Four particles on a line with contact forces, of masses 3, 3, 1 and ∞

In the 1D continuum (ħ = 1), four particles with masses 3, 3, 1 and ∞ have
H = p₁²/6 + p₂²/6 + p₃²/2 − 2δ(x₁₂) − δ(x₁₃) − 6δ(x₁₄) − δ(x₂₃) − 6δ(x₂₄) − 2δ(x₃₄).
E is the bottom of the spectrum, with particle 4 fixed, with no exchange symmetry imposed. Here xᵢⱼ = xᵢ − xⱼ.

Final and intermediate bounds are rounded outwards (lower ones down, upper ones up). Percentage gaps come from the printed bounds.

1. Pairs. If the momentum k is conjugate to a separation x, the lowest level of ak² − gδ(x) is −g²/(4a). A sum of such terms is at least the sum of their minima, and repulsions can be dropped. If each particle splits its kinetic energy equally among its pairs, they get a = 1/9, 2/9, 1/18, 2/9, 1/18, 1/6, and E ≥ −(4/(1/9) + 2/(2/9) + 2·36/(1/18) + 4/(1/6))/4 = −1365/4 ≥ −341.3.

2. Local energy. The kinks of ψ = exp(−(1/4)(12|x₁₂| + 3|x₁₃| + 72|x₁₄| + 3|x₂₃| + 72|x₂₄| + 8|x₃₄|)) cancel every δ. With the particles in a given order, ψ decays along each gap at a rate that sums the coefficients across it. Let Q = Σ (change of rate at a particle)²/(its mass). With rates in units of 1/4, Hψ/ψ = −(1/32)Q. Up to symmetry the orders are
1234: rates 87, 150, 152; Q = 87²/3 + 63²/3 + 2² = 3850
1243: rates 87, 150, 14; Q = 87²/3 + 63²/3 + 14² = 4042
1324: rates 87, 95, 152; Q = 87²/3 + 8² + 57²/3 = 3670
1342: rates 87, 95, 87; Q = 87²/3 + 8² + 87²/3 = 5110
1423: rates 87, 95, 14; Q = 87²/3 + 81²/3 + 14² = 4906
3124: rates 14, 95, 152; Q = 14² + 81²/3 + 57²/3 = 3466
By Barta's inequality the worst order, 1342, gives E ≥ −(1/32)·5110 = −2555/16 ≥ −159.7.

3. The same ψ as a trial state. An order's weight is its relative multiplicity (1 unless marked) over the product of its rates:
Σ weights = 1/1983600 + 1/182700 + 1/1256280 + 1/719055 + 1/115710 + 1/202160 ≤ 0.000021754,
Σ weights·Q = 3850/1983600 + 4042/182700 + 3670/1256280 + 5110/719055 + 4906/115710 + 3466/202160 ≥ 0.093636,
so E ≤ −(1/32)·0.093636/0.000021754 ≤ −134.5.

Result: −159.7 ≤ E ≤ −134.5. Relative to the trial state's total binding, 134.5, the gaps are 154% (equal shares) and 18.7% (local energy). Orders equivalent to 1342 hold 6.4% of ψ², and those equivalent to 1423, with the largest weight, hold 39.7%.

The same argument bounds each pair of fragments. Their largest Q add up to one of these values, each shown for one split:
234 and 1: 75²/3 + 11² = 1996
124 and 3: 84²/3 + 84²/3 = 4704
123 and 4: 15²/3 + 15²/3 = 150
34 and 12: 8² + 12²/3 + 12²/3 = 160
24 and 13: 72²/3 + 3²/3 + 3² = 1740
So the break-up threshold is at least −(1/32)·4704 = −147, which is too low for −134.5 to prove binding.

Second case. Four particles with masses 3, 3, 1 and ∞ have
H = p₁²/6 + p₂²/6 + p₃²/2 − 2δ(x₁₂) − δ(x₁₃) − δ(x₂₃) − 6δ(x₃₄).

1. Pairs. If each particle splits its kinetic energy equally among its attractive pairs, they get a = 1/6, 1/4, 1/4, 1/6, and E ≥ −(4/(1/6) + 2/(1/4) + 36/(1/6))/4 = −62.

2. Local energy. The kinks of ψ = exp(−(3/4)(4|x₁₂| + |x₁₃| + |x₂₃| + 8|x₃₄|)) cancel every δ. With rates in units of 3/4, Hψ/ψ = −(9/32)Q. Up to symmetry the orders are
1234: rates 5, 2, 8; Q = 5²/3 + 3²/3 + 6² = 142/3
1243: rates 5, 2, 10; Q = 5²/3 + 3²/3 + 10² = 334/3
1324: rates 5, 13, 8; Q = 5²/3 + 8² + 5²/3 = 242/3
1342: rates 5, 13, 5; Q = 5²/3 + 8² + 5²/3 = 242/3
1423: rates 5, 13, 10; Q = 5²/3 + 3²/3 + 10² = 334/3
3124: rates 10, 13, 8; Q = 10² + 3²/3 + 5²/3 = 334/3
By Barta's inequality a worst order, 1243, gives E ≥ −(9/32)·(334/3) = −501/16 ≥ −31.32.

3. The same ψ as a trial state.
Σ weights = 1/80 + 1/100 + 1/520 + 1/325 + 1/650 + 1/1040 = 0.03,
Σ weights·Q = (142/3)/80 + (334/3)/100 + (242/3)/520 + (242/3)/325 + (334/3)/650 + (334/3)/1040 = 179/75 ≥ 2.3866,
so E ≤ −(9/32)·2.3866/0.03 ≤ −22.37.

Result: −31.32 ≤ E ≤ −22.37. Relative to the trial state's total binding, 22.37, the gaps are 177% (equal shares) and 40.0% (local energy). Orders equivalent to 1243 hold 33.3% of ψ², and those equivalent to 1234, with the largest weight, hold 41.7%.

The same argument bounds each pair of fragments. Their largest Q add up to one of these values, each shown for one split:
234 and 1: 1²/3 + 9² = 244/3
124 and 3: 4²/3 + 4²/3 = 32/3
123 and 4: 5²/3 + 5²/3 = 50/3
34 and 12: 8² + 4²/3 + 4²/3 = 224/3
24 and 13: 1²/3 + 1² = 4/3
So the break-up threshold is at least −(9/32)·(244/3) ≥ −22.88, which is too low for −22.37 to prove binding.